Weighted clusters for the spin-1 XXZ model with single-ion anisotropy on a bond-depleted checkerboard lattice, J = (1, 0.5), Δ = 2, D = 1

Spins 1 sit on an infinite checkerboard lattice with 1/2 of its bonds removed. Its 2D cell has two sites (A1, A2), and A1(0,1) is A1 shifted by (0,1) cells. Each cell's three bonds form two symmetry classes:
class 1, J₁ = 1: A1–A2 (making dimers)
class 2, J₂ = 0.5: A1–A1(0,1), A2–A2(1,0) (making chains)
H = Σ J (SˣᵢSˣⱼ + SʸᵢSʸⱼ + Δ SᶻᵢSᶻⱼ) + D Σ (Sᶻᵢ)² counts each bond once, with Δ = 2, D = 1 and ħ = 1. Bound the ground-state energy per site, e.

Bounds are rounded outwards (lower ones down, upper ones up), and the levels in the term-by-term sum down. Gaps and percentages come from the printed numbers.

Let t₁, t₂ be the means of ⟨SˣSˣ + SʸSʸ⟩ over each class, z₁, z₂ those of ⟨SᶻSᶻ⟩ over each class and q that of ⟨(Sᶻ)²⟩ over the sites. Then e = 0.5 t₁ + 0.5 t₂ + z₁ + z₂ + q. One bond splits by its total Sᶻ, with levels −1 ± √3, −2, −1, 1, 2 in class 1; −0.5 ± √0.75, −1, −0.5, 0.5, 1 in class 2. (Sᶻ)² is 0 or 1. Term by term, e ≥ −(1/2) × 2.7321 − 1.3661 > −2.7322.

Any state bounds e from above. These repeat a unit along the given cell vectors, perhaps with commuting or disjoint gates on top, so that interval arithmetic can evaluate them on the infinite lattice.
optimized unit | repeated by | e ≤
four unentangled spins | (1,1) (1,−1) | −1 + 10⁻⁶
two 8-site clusters | (2,2) (2,−2) | −1.1517
two 10-site clusters joined by four 3-site and four 2-site gates | (3,−1) (1,3) | −1.1776

For Anderson's cluster bound, spread one cell's total couplings, 1 for t₁, 1 for t₂, 2 for z₁, 2 for z₂ and 2 for q, over the matching terms in a cluster, to make an operator W. Averaged over its symmetry copies, ⟨W⟩ = 2e in the ground state, so e ≥ λ/2 for its lowest eigenvalue λ. The weights can be tuned, and other terms added with weights that cancel over equivalent places, since neither changes that average. These are five of 34 clusters tried with tuned weights, each the best trade-off of bound and simplicity in its size range, except III, picked as a weaker contrast:
I, A1 with its three neighbours: A1, A2, A1(0,−1), A1(0,1)
II, A1 with its three neighbours and one further site: A1, A2, A1(0,−1), A1(0,1), A2(0,1)
III, a class-1 bond with two of its four neighbours and two further sites: A1, A2, A1(0,1), A2(−1,0), A1(−1,0), A2(0,1)
IV, a class-2 bond with its four neighbours and one further site: A1, A1(0,1), A2, A2(0,1), A1(0,−1), A1(0,2), A2(0,−1)
V, A1 with its three neighbours and five further sites: A1, A2, A1(0,−1), A1(0,1), A2(−1,0), A2(0,−1), A2(0,1), A2(1,0), A1(0,2)

The table has certified lower bounds on e, with the number of free weights in brackets. The gap is from a row's best bound to the best trial state's energy, relative to 1.8443, that state's depth below the infinite-temperature energy 2/3.
cluster | sites | bonds by class | equal weights | tuned weights | added pair terms | added three-site terms | gap | seconds
I | 4 | 1+2 | −1.2493 | −1.2412 (5) | −1.2412 (6) | none free | 3.4% | 0.1
II | 5 | 2+2 | −1.2726 | −1.2278 (8) | −1.2226 (13) | −1.2223 (20) | 2.4% | 0.3
III | 6 | 3+2 | −1.3175 | −1.2956 (4) | −1.2955 (5) | none free | 6.4% | 0.4
IV | 7 | 3+3 | −1.2474 | −1.2092 (14) | −1.2020 (36) | −1.2015 (106) | 1.3% | 3
V | 9 | 3+5 | −1.2533 | −1.1926 (20) | −1.1849 (62) | not run | 0.40% | 27
On V, tuned weights close 80% of the gap from −1.2533 and added pair terms 10%. The 5 sites of II beat the 6 of III by 0.0732.

Number the sites of II from 1 to 5. Each row's terms share its weight evenly.
for | terms | equal weight | mean in a ground state of that W | tuned weight
t₁ | 1–2 | 0.5 | −0.545 | 0.8
t₁ | 4–5 | 0.5 | −0.881 | 0.2
t₂ | 1–3 | 0.5 | −0.545 | 0.49
t₂ | 1–4 | 0.5 | −0.383 | 0.51
z₁ | 1–2 | 1 | −0.814 | 1.87
z₁ | 4–5 | 1 | −0.775 | 0.13
z₂ | 1–3 | 1 | −0.814 | 0.8
z₂ | 1–4 | 1 | −0.670 | 1.2
q | 1 | 0.4 | 0.846 | 0.12
q | 2 | 0.4 | 0.909 | 1.03
q | 3 | 0.4 | 0.909 | 0.47
q | 4 | 0.4 | 0.795 | 0.43
q | 5 | 0.4 | 0.799 | −0.05
Equal weights let t₁ be −0.881 on 4–5 but −0.545 on the equivalent 1–2. Tuning gives these two terms the weights 0.20 and 0.80, and both means become −0.701 in a mixture of the tuned W's lowest states. For total Sᶻ = 0, 1, 2, 3, 4, W's lowest levels are −2.4544, −2.4556, −2.3035, −2.1364, 1.4542, and no other sector goes below the least of them. With these rounded weights, interval Cholesky factorization proves W ≥ −2.4557, so e ≥ −1.2279. The table's −1.2278 comes from a separate certificate, with the weights tuned to seven decimals.

That optimum still tells apart operators that the lattice makes equivalent. Added terms equalize the set below, the best of up to four tried, using one of the five further free weights.
added terms | mean beforehand | weight
Sᶻ₁Sᶻ₅ | 0.669 | −0.51
Sᶻ₂Sᶻ₃ | 0.708 | 0.51
The 13 earlier weights are now 0.75, 0.25, 0.43, 0.57, 2.17, −0.17, 1.21, 0.79, 0.68, 0.92, 0.36, 0.03, 0.01. With this rounding, W ≥ −2.4467, so e ≥ −1.2234, a gain of 0.0045. The table's −1.2226 comes from a separate certificate, with all 13 free weights tuned to seven decimals.

The best lower bound is the table's entry for V with added pair terms, whose certificate isn't printed. So −1.1849 ≤ e ≤ −1.1776, which is 0.1776 to 0.1849 below the unentangled state's −1. Diagonalizing 8 sites with periods (2,−2) (1,1) gives an uncertified −1.1998, which the lower bound rules out for the infinite lattice.
uncertified mean | optimum of cluster V | best trial state | difference × coefficient in e
t₁ | −0.5553 | −0.5094 | 0.0230
t₂ | −0.2583 | −0.2099 | 0.0242
z₁ | −0.8658 | −0.8937 | −0.0279
z₂ | −0.8079 | −0.8402 | −0.0323
q | 0.8957 | 0.9158 | 0.0201
The last column adds up to 0.0071, which differs from cluster V's gap of 0.0073 owing to rounding.

Retuning cluster IV, without added terms, at other values of D gives these bounds, beside some of its uncertified means:
D | e ≥ | q
0.25 | −1.8914 | 0.94
0.5 | −1.6577 | 0.93
0.75 | −1.4291 | 0.90
1.25 | −1.0063 | 0.76
1.5 | −0.8375 | 0.58
2 | −0.6163 | 0.34
Used as a trial state at another D, the original ground state has energy e + (q)(D − 1), which can't be below that row's bound. Since e ≤ −1.1776, D = 1.25 gives q ≥ (−1.0063 + 1.1776)/0.25 ≥ 0.685 and D = 0.25 gives q ≤ (−1.8914 + 1.1776)/(−0.75) ≤ 0.952.